From DG towards DQG, one inequality at a time: nitrogen trichloride (NCl₃) with N–Cl1 at 2.1 Å, (6e, 6o)

The model geometry is C3v, with these bond lengths in Å: each N–Cl 1.76. Angle: Cl1–N–Cl2 108°. From there N–Cl1 is set to 2.1 Å, the pieces moving rigidly. H is the Coulomb Hamiltonian of 6 electrons in the 6 natural orbitals of a ¹A′ CASSCF/cc-pVDZ solution, with 26 inner orbitals (16 a′, 10 a″) kept full. This finite model is defined by its integrals in double precision, and its lower bounds say nothing about the continuum.

Orbitals (Cs labels; main atomic weights):
1 (a″): σ(N–Cl2, N–Cl3); Cl2/Cl3 3p 54%, N 2p 45%
2 (a′): σ(N–Cl2, N–Cl3); N 2p 51%, Cl2/Cl3 3p 44%
3 (a′): σ(N–Cl1); Cl1 3p 50%, N 2p 48%
4 (a′): σ*(N–Cl1); Cl1 3p 45%, N 2p 44%
5 (a′): σ*(N–Cl2, N–Cl3); Cl2/Cl3 3p 48%, N 2p 34%
6 (a″): σ*(N–Cl2, N–Cl3); N 2p 48%, Cl2/Cl3 3p 44%

The determinant Φ with occupations |222000⟩ lies at −1432.7676 hartree. E is H's lowest singlet eigenvalue, in millihartree (mEh) from there, and −E will be called the correlation energy. Starting from the DG lower bound, how much does each short violated inequality of type Q buy?

Energy bounds are rounded outwards (lower ones down, upper ones up). The gaps and percentages that follow come from the printed numbers.

⟨H⟩ is linear in the one- and two-electron density matrices (the moments), so its minimum under conditions that every state obeys is a lower bound, here certified in interval arithmetic. The minimizing moments are called the optimum. With annihilators a, occupations n = a†a and their total N, ⟨B†B⟩ ≥ 0 for any linear combination B of monomials aa (D), a†a† (Q) or a†a (G). The moments are spin-invariant, and obey the sum rules ⟨X(N − 6)⟩ = ⟨XS_z⟩ = 0 for X = 1 or a†a.

Full CI (95 ¹A′ functions) gives a state Ψ with the leading weights |222000⟩ 0.882, |220200⟩ 0.061, |112011⟩ 0.017, |202020⟩ 0.010, |022002⟩ 0.0083, |211110⟩ 0.0066 and occupations 1.950, 1.946, 1.857, 0.144, 0.056, 0.047. Ψ proves E ≤ −128.497 and is numerically exact, so a lower bound's gap to that is its own slack. DG gives E ≥ −138.158, a gap of 7.5% of the correlation energy, and DQG gives E ≥ −136.178 (6.0%, in 0.2 s). Each step below finds a few monomials that expose a violation in the last optimum, imposes the condition on all their combinations (a small block of its matrix), and minimizes again. Progress is given as a share of the way from DG to DQG. Moments are uncertified, and those of the DG optimum include the occupations 1.943, 1.938, 1.848, 0.154, 0.061, 0.055.

Step 1. The optimum violates Q on orbitals 2 [σ(N–Cl2, N–Cl3)], 3 [σ(N–Cl1)] and 4 [σ*(N–Cl1)]. Take B₁ = a†₄↑a†₄↓, B₂ = a†₃↑a†₃↓ and B₃ = a†₂↑a†₂↓.
rounded mean of | Ψ | DG
B₁†B₁ = (1−n₄↑)(1−n₄↓) = 1 − n₄↑ − n₄↓ + n₄↑n₄↓ | 0.921 | 0.921
B₂†B₂ = (1−n₃↑)(1−n₃↓) = 1 − n₃↑ − n₃↓ + n₃↑n₃↓ | 0.065 | 0.071
B₃†B₃ = (1−n₂↑)(1−n₂↓) = 1 − n₂↑ − n₂↓ + n₂↑n₂↓ | 0.014 | 0.012
B₁†B₂ = a₄↓a₄↑a†₃↑a†₃↓ = a†₃↑a†₃↓a₄↓a₄↑ | −0.243 | −0.254
B₁†B₃ = a₄↓a₄↑a†₂↑a†₂↓ = a†₂↑a†₂↓a₄↓a₄↑ | −0.014 | −0.054
B₂†B₃ = a₃↓a₃↑a†₂↑a†₂↓ = a†₂↑a†₂↓a₃↓a₃↑ | 0.004 | −0.009
For B = B₁ + 3B₂ + 3B₃, the last column gives ⟨B†B⟩ = 0.921 + 9×0.071 + 9×0.012 − 6×0.254 − 6×0.054 − 18×0.009 = −0.342, against 0.162 in Ψ. Then E ≥ −137.854, up by 0.304, and 15% of the way.

Step 2. The optimum violates Q on orbitals 1 [σ(N–Cl2, N–Cl3)], 3 [σ(N–Cl1)] and 4 [σ*(N–Cl1)]. Take B₁ = a†₄↑a†₄↓, B₂ = a†₃↑a†₃↓ and B₃ = a†₁↑a†₁↓.
rounded mean of | Ψ | after step 1
B₁†B₁ = (1−n₄↑)(1−n₄↓) = 1 − n₄↑ − n₄↓ + n₄↑n₄↓ | 0.921 | 0.919
B₂†B₂ = (1−n₃↑)(1−n₃↓) = 1 − n₃↑ − n₃↓ + n₃↑n₃↓ | 0.065 | 0.072
B₃†B₃ = (1−n₁↑)(1−n₁↓) = 1 − n₁↑ − n₁↓ + n₁↑n₁↓ | 0.013 | 0.012
B₁†B₂ = a₄↓a₄↑a†₃↑a†₃↓ = a†₃↑a†₃↓a₄↓a₄↑ | −0.243 | −0.255
B₁†B₃ = a₄↓a₄↑a†₁↑a†₁↓ = a†₁↑a†₁↓a₄↓a₄↑ | −0.008 | −0.035
B₂†B₃ = a₃↓a₃↑a†₁↑a†₁↓ = a†₁↑a†₁↓a₃↓a₃↑ | 0.002 | −0.019
For B = B₁ + 3B₂ + 3B₃, the last column gives ⟨B†B⟩ = 0.919 + 9×0.072 + 9×0.012 − 6×0.255 − 6×0.035 − 18×0.019 = −0.407, against 0.153 in Ψ. Then E ≥ −137.525, up by 0.329, and 32% of the way.

Step 3. The optimum violates Q on orbitals 2 [σ(N–Cl2, N–Cl3)] and 5 [σ*(N–Cl2, N–Cl3)]. Take B₁ = a†₅↑a†₅↓ and B₂ = a†₂↑a†₂↓.
rounded mean of | Ψ | after step 2
B₁†B₁ = (1−n₅↑)(1−n₅↓) = 1 − n₅↑ − n₅↓ + n₅↑n₅↓ | 0.959 | 0.962
B₂†B₂ = (1−n₂↑)(1−n₂↓) = 1 − n₂↑ − n₂↓ + n₂↑n₂↓ | 0.014 | 0.014
B₁†B₂ = a₅↓a₅↑a†₂↑a†₂↓ = a†₂↑a†₂↓a₅↓a₅↑ | −0.107 | −0.132
In the last column the cross term's size exceeds the Cauchy–Schwarz limit √(0.962×0.014) = 0.116. For B = B₁ + 6B₂, ⟨B†B⟩ = 0.962 + 36×0.014 − 12×0.132 = −0.118, against 0.179 in Ψ. Then E ≥ −137.406, up by 0.119, and 38% of the way.

Step 4. The optimum violates Q on orbitals 1 [σ(N–Cl2, N–Cl3)] and 5, 6 [σ*(N–Cl2, N–Cl3)]. Take B₁ = a†₆↑a†₆↓, B₂ = a†₅↑a†₅↓ and B₃ = a†₁↑a†₁↓.
rounded mean of | Ψ | after step 3
B₁†B₁ = (1−n₆↑)(1−n₆↓) = 1 − n₆↑ − n₆↓ + n₆↑n₆↓ | 0.964 | 0.963
B₂†B₂ = (1−n₅↑)(1−n₅↓) = 1 − n₅↑ − n₅↓ + n₅↑n₅↓ | 0.959 | 0.960
B₃†B₃ = (1−n₁↑)(1−n₁↓) = 1 − n₁↑ − n₁↓ + n₁↑n₁↓ | 0.013 | 0.014
B₁†B₂ = a₆↓a₆↑a†₅↑a†₅↓ = a†₅↑a†₅↓a₆↓a₆↑ | 0.008 | 0.013
B₁†B₃ = a₆↓a₆↑a†₁↑a†₁↓ = a†₁↑a†₁↓a₆↓a₆↑ | −0.096 | −0.119
B₂†B₃ = a₅↓a₅↑a†₁↑a†₁↓ = a†₁↑a†₁↓a₅↓a₅↑ | −0.048 | −0.065
For B = B₁ + B₂ + 10B₃, the last column gives ⟨B†B⟩ = 0.963 + 0.960 + 100×0.014 + 2×0.013 − 20×0.119 − 20×0.065 = −0.331, against 0.359 in Ψ. Then E ≥ −137.284, up by 0.122, and 44% of the way.

Step 5. The optimum violates Q on orbitals 2 [σ(N–Cl2, N–Cl3)], 3 [σ(N–Cl1)], 4 [σ*(N–Cl1)] and 5 [σ*(N–Cl2, N–Cl3)]. Take B₁ = a†₅↑a†₅↓, B₂ = a†₂↑a†₂↓ and B₃ = a†₃↑a†₄↓.
rounded mean of | Ψ | after step 4
B₁†B₁ = (1−n₅↑)(1−n₅↓) = 1 − n₅↑ − n₅↓ + n₅↑n₅↓ | 0.9586 | 0.9600
B₂†B₂ = (1−n₂↑)(1−n₂↓) = 1 − n₂↑ − n₂↓ + n₂↑n₂↓ | 0.0142 | 0.0176
B₃†B₃ = (1−n₃↑)(1−n₄↓) = 1 − n₃↑ − n₄↓ + n₃↑n₄↓ | 0.0051 | 0.0033
B₁†B₂ = a₅↓a₅↑a†₂↑a†₂↓ = a†₂↑a†₂↓a₅↓a₅↑ | −0.1073 | −0.1300
B₁†B₃ = a₅↓a₅↑a†₃↑a†₄↓ = a†₃↑a†₄↓a₅↓a₅↑ | 0.0000 | 0.0013
B₂†B₃ = a₂↓a₂↑a†₃↑a†₄↓ = a†₃↑a†₄↓a₂↓a₂↑ | 0.0000 | −0.0048
For B = B₁ + 6B₂ + 4B₃, the last column gives ⟨B†B⟩ = 0.9600 + 36×0.0176 + 16×0.0033 − 12×0.1300 + 8×0.0013 − 48×0.0048 = −0.1336, against 0.2638 in Ψ. Then E ≥ −137.259, up by 0.025, and 45% of the way.

Step 6. The optimum violates Q on orbitals 1 [σ(N–Cl2, N–Cl3)], 3 [σ(N–Cl1)], 4 [σ*(N–Cl1)] and 6 [σ*(N–Cl2, N–Cl3)]. Take B₁ = a†₆↑a†₆↓, B₂ = a†₁↑a†₁↓ and B₃ = a†₃↑a†₄↓.
rounded mean of | Ψ | after step 5
B₁†B₁ = (1−n₆↑)(1−n₆↓) = 1 − n₆↑ − n₆↓ + n₆↑n₆↓ | 0.9645 | 0.9623
B₂†B₂ = (1−n₁↑)(1−n₁↓) = 1 − n₁↑ − n₁↓ + n₁↑n₁↓ | 0.0127 | 0.0176
B₃†B₃ = (1−n₃↑)(1−n₄↓) = 1 − n₃↑ − n₄↓ + n₃↑n₄↓ | 0.0051 | 0.0033
B₁†B₂ = a₆↓a₆↑a†₁↑a†₁↓ = a†₁↑a†₁↓a₆↓a₆↑ | −0.0960 | −0.1159
B₁†B₃ = a₆↓a₆↑a†₃↑a†₄↓ = a†₃↑a†₄↓a₆↓a₆↑ | 0.0000 | 0.0012
B₂†B₃ = a₁↓a₁↑a†₃↑a†₄↓ = a†₃↑a†₄↓a₁↓a₁↑ | 0.0000 | −0.0058
For B = B₁ + 7B₂ + 7B₃, the last column gives ⟨B†B⟩ = 0.9623 + 49×0.0176 + 49×0.0033 − 14×0.1159 + 14×0.0012 − 98×0.0058 = −0.1878, against 0.4927 in Ψ. Then E ≥ −137.251, up by 0.008, and 46% of the way.

Step 7. The optimum violates Q on orbitals 1 [σ(N–Cl2, N–Cl3)], 3 [σ(N–Cl1)], 4 [σ*(N–Cl1)] and 6 [σ*(N–Cl2, N–Cl3)]. Take B₁ = a†₄↑a†₆↓, B₂ = a†₁↑a†₃↓ and B₃ = a†₁↓a†₃↑.
rounded mean of | Ψ | after step 6
B₁†B₁ = (1−n₄↑)(1−n₆↓) = 1 − n₄↑ − n₆↓ + n₄↑n₆↓ | 0.9092 | 0.9040
B₂†B₂ = (1−n₁↑)(1−n₃↓) = 1 − n₁↑ − n₃↓ + n₁↑n₃↓ | 0.0044 | 0.0032
B₃†B₃ = (1−n₁↓)(1−n₃↑) = 1 − n₁↓ − n₃↑ + n₁↓n₃↑ | 0.0044 | 0.0032
B₁†B₂ = a₆↓a₄↑a†₁↑a†₃↓ = a†₁↑a†₃↓a₆↓a₄↑ | −0.0222 | −0.0318
B₁†B₃ = a₆↓a₄↑a†₁↓a†₃↑ = a†₁↓a†₃↑a₆↓a₄↑ | 0.0431 | 0.0522
B₂†B₃ = a₃↓a₁↑a†₁↓a†₃↑ = a†₁↓a†₃↑a₃↓a₁↑ | −0.0019 | 0.0011
For B = B₁ + 7B₂ − 9B₃, the last column gives ⟨B†B⟩ = 0.9040 + 49×0.0032 + 81×0.0032 − 14×0.0318 − 18×0.0522 − 126×0.0011 = −0.2034, against 0.6340 in Ψ. Then E ≥ −137.235, up by 0.016, and 47% of the way.

Step 8. The optimum violates Q on orbitals 2 [σ(N–Cl2, N–Cl3)], 4 [σ*(N–Cl1)] and 5 [σ*(N–Cl2, N–Cl3)]. Take B₁ = a†₅↑a†₅↓, B₂ = a†₄↑a†₄↓ and B₃ = a†₂↑a†₂↓.
rounded mean of | Ψ | after step 7
B₁†B₁ = (1−n₅↑)(1−n₅↓) = 1 − n₅↑ − n₅↓ + n₅↑n₅↓ | 0.9586 | 0.9593
B₂†B₂ = (1−n₄↑)(1−n₄↓) = 1 − n₄↑ − n₄↓ + n₄↑n₄↓ | 0.9206 | 0.9193
B₃†B₃ = (1−n₂↑)(1−n₂↓) = 1 − n₂↑ − n₂↓ + n₂↑n₂↓ | 0.0142 | 0.0183
B₁†B₂ = a₅↓a₅↑a†₄↑a†₄↓ = a†₄↑a†₄↓a₅↓a₅↑ | 0.0034 | 0.0075
B₁†B₃ = a₅↓a₅↑a†₂↑a†₂↓ = a†₂↑a†₂↓a₅↓a₅↑ | −0.1073 | −0.1292
B₂†B₃ = a₄↓a₄↑a†₂↑a†₂↓ = a†₂↑a†₂↓a₄↓a₄↑ | −0.0140 | −0.0437
For B = 2B₁ + B₂ + 15B₃, the last column gives ⟨B†B⟩ = 4×0.9593 + 0.9193 + 225×0.0183 + 4×0.0075 − 60×0.1292 − 30×0.0437 = −0.1590, against 1.1056 in Ψ. Then E ≥ −137.227, up by 0.008, and 47% of the way.

Step 9. The optimum violates Q on orbitals 1, 2 [σ(N–Cl2, N–Cl3)], 4 [σ*(N–Cl1)] and 5, 6 [σ*(N–Cl2, N–Cl3)]. Take B₁ = a†₂↑a†₄↑, B₂ = a†₂↑a†₅↑ and B₃ = a†₁↑a†₆↑.
rounded mean of | Ψ | after step 8
B₁†B₁ = (1−n₂↑)(1−n₄↑) = 1 − n₂↑ − n₄↑ + n₂↑n₄↑ | 0.02298 | 0.02201
B₂†B₂ = (1−n₂↑)(1−n₅↑) = 1 − n₂↑ − n₅↑ + n₂↑n₅↑ | 0.00539 | 0.00343
B₃†B₃ = (1−n₁↑)(1−n₆↑) = 1 − n₁↑ − n₆↑ + n₁↑n₆↑ | 0.00598 | 0.00308
B₁†B₂ = −(1 − n₂↑)a†₅↑a₄↑ | −0.00292 | −0.00245
B₁†B₃ = a₄↑a₂↑a†₁↑a†₆↑ = a†₁↑a†₆↑a₄↑a₂↑ | 0.00107 | 0.00137
B₂†B₃ = a₅↑a₂↑a†₁↑a†₆↑ = a†₁↑a†₆↑a₅↑a₂↑ | 0.00429 | 0.00312
For B = B₁ + 4B₂ − 4B₃, the last column gives ⟨B†B⟩ = 0.02201 + 16×0.00343 + 16×0.00308 − 8×0.00245 − 8×0.00137 − 32×0.00312 = −0.00423, against 0.03570 in Ψ. Then E ≥ −137.220, up by 0.007, and 47% of the way.

At step 9, withdrawing the block of step 1, 2, 3, 4, 5, 6, 7, 8 or 9 would cost 0.385, 0.265, under 0.001, 0.078, 0.009, 0.011, 0.012, 0.010 or 0.007 mEh. After step 9 the search finds nothing more to add. After step 9, the whole matrix still has an eigenvalue of −0.018 in Q.